A Lovász matrix for six Pauli strings on three qubits

Each site has a spin ½ with Pauli matrices X, Y, Z, and a string is a product of these. Enclose the lowest eigenvalue E₀ of
  (a) H = −Z₂ − 3X₃ + 3X₁Y₂ − 2Z₁Z₃ + Z₁Z₂X₃ − 2Z₁X₂Z₃
  (b) H = −Z₂ + X₃ − 3X₁Y₂ − 2Z₁Z₃ − Z₁Z₂X₃ − Z₁X₂Z₃
  (c) H = 3Z₂ + 3X₃ − 2X₁Y₂ − 3Z₁Z₃ − Z₁Z₂X₃ − 3Z₁X₂Z₃

Bounds are rounded outwards (lower ones down, upper ones up). Percentages come from the rounded numbers as printed.

(a) These terms anticommute:
  Z₂ with X₁Y₂, Z₁X₂Z₃
  X₃ with Z₁Z₃, Z₁X₂Z₃
  X₁Y₂ with Z₁Z₃
  Z₁Z₃ with Z₁Z₂X₃
On any set of mutually anticommuting strings P, Σ⟨P⟩² ≤ 1, because the operator Σ⟨P⟩P has the mean Σ⟨P⟩² and squares to that same number. These inequalities can be added with weights. The weighted sets
  3 × {Z₂, X₁Y₂}
  3 × {X₁Y₂, Z₁Z₃}
  2 × {Z₁Z₃, Z₁Z₂X₃}
  6 × {X₃, Z₁X₂Z₃}
add up to 3⟨Z₂⟩² + 6⟨X₃⟩² + 6⟨X₁Y₂⟩² + 5⟨Z₁Z₃⟩² + 2⟨Z₁Z₂X₃⟩² + 6⟨Z₁X₂Z₃⟩² ≤ 14. By Cauchy–Schwarz, with each squared coupling divided by its coefficient in that sum,
  ⟨H⟩² ≤ 14·(1/3 + 9/6 + 9/6 + 4/5 + 1/2 + 4/6) = 371/5,
so E₀ ≥ −8.6140.

The strings X₁Y₂, Z₂, Z₁X₂Z₃, X₃, Z₁Z₃ form an odd cycle in which only neighbours anticommute, so such sets need not be optimal. Write H = Σ hₖPₖ, in the order of H's terms. For a real symmetric N ⪰ 0, the operator Σ NₖₗPₖPₗ is a sum of squares, and the entries of anticommuting pairs drop out of it. With Nₖₗ = −hₖhₗ for commuting pairs, take N =
  [3, −3, −3, −2, 1, 0]
  [−3, 11, 9, −2, 3, 6]
  [−3, 9, 13, −2, −3, 6]
  [−2, −2, −2, 4, −2, −4]
  [1, 3, −3, −2, 7, 2]
  [0, 6, 6, −4, 2, 6]
It is positive semidefinite, since
  xᵀNx = (1/3)(3x₁ − 3x₂ − 3x₃ − 2x₄ + x₅)² + (2/3)(−3x₂ − 3x₃ + 2x₄ − x₅ − 3x₆)² + 2(x₂ + x₅)² + 4(x₃ − x₅)².
All cross terms cancel in H² + Σ NₖₗPₖPₗ = 28 + 44. So H² ≤ 72 and E₀ ≥ −6√2 ≥ −8.4853.

For an upper bound, take the state (unnormalized, with Z = 1 on ↑):
  −2i|↑↑↑⟩ + i|↑↑↓⟩ − 5i|↑↓↑⟩ − 4i|↑↓↓⟩ + 5|↓↑↑⟩ + 7|↓↑↓⟩ − |↓↓↑⟩ + 2|↓↓↓⟩ on sites 1, 2 and 3, with ⟨Z₂⟩ = 33/125, ⟨X₃⟩ = 102/125, ⟨X₁Y₂⟩ = −114/125, ⟨Z₁Z₃⟩ = 39/125, ⟨Z₁X₂Z₃⟩ = 66/125, ⟨Z₁Z₂X₃⟩ = −118/125
This gives ⟨H⟩ = −33/125 − 3·(102/125) + 3·(−114/125) − 2·(39/125) − 118/125 − 2·(66/125) = −8.072.

Hence −8.4853 ≤ E₀ ≤ −8.072, a gap of 5.1% of the trial energy's depth below the spectrum's mean (at 0). Numerically (uncertified) E₀ ≈ −8.0772, so the lower bound has 99% of the slack.

(b) The weighted sets
  5 × {Z₂, X₁Y₂}
  6 × {X₁Y₂, Z₁Z₃}
  4 × {Z₁Z₃, Z₁Z₂X₃}
  4 × {X₃, Z₁X₂Z₃}
add up to 5⟨Z₂⟩² + 4⟨X₃⟩² + 11⟨X₁Y₂⟩² + 10⟨Z₁Z₃⟩² + 4⟨Z₁Z₂X₃⟩² + 4⟨Z₁X₂Z₃⟩² ≤ 19. By Cauchy–Schwarz,
  ⟨H⟩² ≤ 19·(1/5 + 1/4 + 9/11 + 4/10 + 1/4 + 1/4) = 9063/220,
so E₀ ≥ −6.4184.

With Nₖₗ = −5hₖhₗ for commuting pairs, take N =
  [11, 5, 6, −10, −5, 3]
  [5, 17, 15, 2, 5, −13]
  [6, 15, 35, 1, −15, −15]
  [−10, 2, 1, 13, 7, −10]
  [−5, 5, −15, 7, 22, −5]
  [3, −13, −15, −10, −5, 17]
It is positive semidefinite, since
  xᵀNx = (1/11)(11x₁ + 5x₂ + 6x₃ − 10x₄ − 5x₅ + 3x₆)² + (1/473)(72x₂ + 71x₃ + 43x₄ + 27x₅ − 80x₆)² + (1/4902)(−94x₂ − 199x₃ + 40x₅ + 114x₆)² + (1/1596)(56x₂ − 67x₃ + 112x₅)² + 10(−x₃ + x₅)² + (5/28)x₃².
All cross terms cancel in 5H² + Σ NₖₗPₖPₗ = 5·17 + 115. So H² ≤ 40 and E₀ ≥ −2√10 ≥ −6.3246.

For an upper bound, take the state:
  −3i|↑↑↑⟩ − i|↑↑↓⟩ − 4i|↑↓↑⟩ + 3i|↑↓↓⟩ − 4|↓↑↑⟩ + 6|↓↑↓⟩ + |↓↓↑⟩ + 2|↓↓↓⟩ on sites 1, 2 and 3, with ⟨Z₂⟩ = 8/23, ⟨X₃⟩ = −31/46, ⟨X₁Y₂⟩ = 39/46, ⟨Z₁Z₃⟩ = 19/46, ⟨Z₁X₂Z₃⟩ = 31/46, ⟨Z₁Z₂X₃⟩ = 41/46
This gives ⟨H⟩ = −8/23 − 31/46 − 3·(39/46) − 2·(19/46) − 41/46 − 31/46 = −137/23 ≤ −5.9565.

Hence −6.3246 ≤ E₀ ≤ −5.9565, a gap of 6.2% of the trial energy's depth below the spectrum's mean (at 0). Numerically E₀ ≈ −5.9968, so the lower bound has 89% of the slack.

(c) The weighted sets
  3 × {Z₂, X₁Y₂}
  1 × {X₁Y₂, Z₁Z₃}
  3 × {X₃, Z₁Z₃}
  2 × {Z₁Z₃, Z₁Z₂X₃}
  3 × {Z₂, Z₁X₂Z₃}
  3 × {X₃, Z₁X₂Z₃}
add up to 6⟨Z₂⟩² + 6⟨X₃⟩² + 4⟨X₁Y₂⟩² + 6⟨Z₁Z₃⟩² + 2⟨Z₁Z₂X₃⟩² + 6⟨Z₁X₂Z₃⟩² ≤ 15. By Cauchy–Schwarz,
  ⟨H⟩² ≤ 15·(9/6 + 9/6 + 4/4 + 9/6 + 1/2 + 9/6) = 225/2,
so E₀ ≥ −15√2/2 ≥ −10.6067.

With Nₖₗ = −2hₖhₗ for commuting pairs, take N =
  [26, −18, −9, 18, 6, −8]
  [−18, 25, 12, −5, 6, −6]
  [−9, 12, 17, 3, −4, −12]
  [18, −5, 3, 21, 7, −18]
  [6, 6, −4, 7, 14, −6]
  [−8, −6, −12, −18, −6, 22]
It is positive semidefinite, since
  xᵀNx = (2/11)(−4x₁ − 3x₂ − 6x₃ − 9x₄ − 3x₅ + 11x₆)² + (1/759)(126x₁ − 109x₂ − 75x₃ + 69x₄ + 23x₅)² + (1/105)(23x₂ − 15x₃ + 35x₅)² + (1/1150)(50x₁ − 48x₂ − 21x₃)² + (1/20475)(117x₂ + 64x₃)² + (371/1170)x₃².
All cross terms cancel in 2H² + Σ NₖₗPₖPₗ = 2·41 + 125. So H² ≤ 207/2 and E₀ ≥ −3√46/2 ≥ −10.1735.

For an upper bound, take the state:
  2|↑↑↑⟩ + |↑↑↓⟩ + 7|↑↓↑⟩ − 4|↑↓↓⟩ − 2i|↓↑↑⟩ + 2i|↓↑↓⟩ + i|↓↓↑⟩ + 2i|↓↓↓⟩ on sites 1, 2 and 3, with ⟨Z₂⟩ = −57/83, ⟨X₃⟩ = −56/83, ⟨X₁Y₂⟩ = 52/83, ⟨Z₁Z₃⟩ = 39/83, ⟨Z₁X₂Z₃⟩ = 48/83, ⟨Z₁Z₂X₃⟩ = 72/83
This gives ⟨H⟩ = 3·(−57/83) + 3·(−56/83) − 2·(52/83) − 3·(39/83) − 72/83 − 3·(48/83) = −776/83 ≤ −9.3493.

Hence −10.1735 ≤ E₀ ≤ −9.3493, a gap of 8.8% of the trial energy's depth below the spectrum's mean (at 0). Numerically E₀ ≈ −9.4354, so the lower bound has 90% of the slack.